A two-dimensional donor in a disc with a harmonic potential: hypervirial bounds

In effective atomic units, H = −½∇² − 1/r + 32r² acts in the 2D continuum region r < 0.5, with ψ = 0 at r = 0.5. States go as e^(imφ). Use moments of the density to locate E, the second level with m = 0, and its force on the wall at r = R = 0.5, meaning −∂E/∂R at fixed potential. Levels are counted within that sector.

Bounds, including intermediate ones, are rounded outwards (lower ones down, upper ones up). Gaps come from the printed numbers.

With r = ½x and e = ½E, u = √r × (radial function) obeys −u″ + Qu = eu, where Q = −(1/4)/x² − 1/x + 4x². Let ∫u² dx = 1 and w = u′(1)². For g(0) = 0, the commutator with g∂ + ∂g gives ⟨Dg⟩ = g(1)w, where Dg = ½g‴ + 2(e − Q)g′ − Q′g. So
  g = x: w = 2e + ⟨1/x⟩ − 16⟨x²⟩
  g = x²: w = 4e⟨x⟩ + ½⟨1/x⟩ + 3 − 24⟨x³⟩
  g = x³: w = 6e⟨x²⟩ + 4 + 5⟨x⟩ − 32⟨x⁴⟩
  g = x⁴: w = 8e⟨x³⟩ + (27/2)⟨x⟩ + 7⟨x²⟩ − 40⟨x⁵⟩
  g = x⁵: w = 10e⟨x⁴⟩ + 32⟨x²⟩ + 9⟨x³⟩ − 48⟨x⁶⟩
  g = x⁶: w = 12e⟨x⁵⟩ + (125/2)⟨x³⟩ + 11⟨x⁴⟩ − 56⟨x⁷⟩
  g = x⁷: w = 14e⟨x⁶⟩ + 108⟨x⁴⟩ + 13⟨x⁵⟩ − 64⟨x⁸⟩
  g = x⁸: w = 16e⟨x⁷⟩ + (343/2)⟨x⁵⟩ + 15⟨x⁶⟩ − 72⟨x⁹⟩
If Dg > 0 inside and g(1) ≤ 0, the two sides have opposite signs, so no level has that e. Dg is linear in e, so checking two energies excludes all between. The windows below are placed knowing the levels, from local-energy bounds.

g = −3x + 8x² + 18x³ − 69x⁴ + 66x⁵ − 20x⁶ has g(1) = 0 and
  x·Dg = e(−6x + 32x² + 108x³ − 552x⁴ + 660x⁵ − 240x⁶) + 1 + 96x − (1683/2)x² + 1677x³ − 848x⁴ − 796x⁵ + 2760x⁶ − 3168x⁷ + 1120x⁸.
At e = 9 that is 1 + 42x − (1107/2)x² + 2649x³ − 5816x⁴ + 5144x⁵ + 600x⁶ − 3168x⁷ + 1120x⁸, which stays above 0.51 on 0 < x < 1, coming closest near x = 0.30.
At e = 14 that is 1 + 12x − (787/2)x² + 3189x³ − 8576x⁴ + 8444x⁵ − 600x⁶ − 3168x⁷ + 1120x⁸, which stays above 0.67 on 0 < x < 1, coming closest near x = 0.10.
This excludes 9 ≤ e ≤ 14.

g = −4x + 8x² + 41x³ − 132x⁴ + 127x⁵ − 40x⁶ has g(1) = 0 and
  x·Dg = e(−8x + 32x² + 246x³ − 1056x⁴ + 1270x⁵ − 480x⁶) + 188x − 1577x² + 3204x³ − 1549x⁴ − 1752x⁵ + 5280x⁶ − 6096x⁷ + 2240x⁸.
At e = 16 that is 60x − 1065x² + 7140x³ − 18445x⁴ + 18568x⁵ − 2400x⁶ − 6096x⁷ + 2240x⁸, which stays above 1.9x on 0 < x < 1, coming closest near x = 1.
At e = 18 that is 44x − 1001x² + 7632x³ − 20557x⁴ + 21108x⁵ − 3360x⁶ − 6096x⁷ + 2240x⁸, which stays above 0.49x on 0 < x < 1, coming closest near x = 0.65.
This excludes 16 ≤ e ≤ 18.

g = −2x + 9x² + 10x³ + 109x⁴ − 1520x⁵ + 5298x⁶ − 8819x⁷ + 7851x⁸ − 3615x⁹ + 679x¹⁰ has g(1) = 0 and
  x·Dg = e(−4x + 36x² + 60x³ + 872x⁴ − 15200x⁵ + 63576x⁶ − 123466x⁷ + 125616x⁸ − 65070x⁹ + 13580x¹⁰) + 5/2 + 67x + (3043/2)x² − 47845x³ + 317229x⁴ − 894494x⁵ + (2454879/2)x⁶ − 734715x⁷ − (221295/2)x⁸ + 577317x⁹ − 565272x¹⁰ + 289200x¹¹ − 59752x¹².
At e = 41 that is 5/2 − 97x + (5995/2)x² − 45385x³ + 352981x⁴ − 1517694x⁵ + (7668111/2)x⁶ − 5796821x⁷ + (10079217/2)x⁸ − 2090553x⁹ − 8492x¹⁰ + 289200x¹¹ − 59752x¹², which stays above 0.55 on 0 < x < 1, coming closest near x = 0.13.
At e = 45 that is 5/2 − 113x + (6283/2)x² − 45145x³ + 356469x⁴ − 1578494x⁵ + (8176719/2)x⁶ − 6290685x⁷ + (11084145/2)x⁸ − 2350833x⁹ + 45828x¹⁰ + 289200x¹¹ − 59752x¹², which stays above 0.82 on 0 < x < 1, coming closest near x = 0.09.
This excludes 41 ≤ e ≤ 45.

Local-energy bounds show that the second level is the only one between e = 18 and 41, with the next Δ ≈ 44.0 higher. For each degree of g, linear programs extend chains of excluded windows inwards from those two values until the steps become small, each aimed part of the way to the known level and checked exactly. On what is left, any g with g(1) = 1 puts w between the extremes of Dg.
degree | new windows | e ≥ | e ≤ | gap/Δ | w ≥ | w ≤ | seconds
4 | 0 | 18 | 41 | 0.52 | – | – | 0.04
6 | 0 | 18 | 41 | 0.52 | – | – | 0.05
8 | 3 | 22 | 41 | 0.43 | 45 | 83 | 0.2
10 | 8 | 24.2 | 30.9 | 0.15 | 48 | 61 | 0.3
12 | 18 | 26.1 | 28.9 | 0.064 | 51.9 | 56.6 | 0.7
14 | 20 | 26.6 | 28.1 | 0.034 | 52.8 | 55.2 | 0.8
16 | 16 | 26.89 | 27.79 | 0.020 | 53.1 | 54.8 | 1
The best of these give 53.7 ≤ E ≤ 55.6, and the force w/(2R³) = w/0.25 lies between 212.4 and 219.2.

The eigenfunction has e ≈ 27.32, ⟨1/x⟩ ≈ 4.458, ⟨x⟩ ≈ 0.4961 and ⟨x²⟩ ≈ 0.3226 (uncertified), so the first relation reads w ≈ 54.64 + 4.46 − 5.16 ≈ 53.9.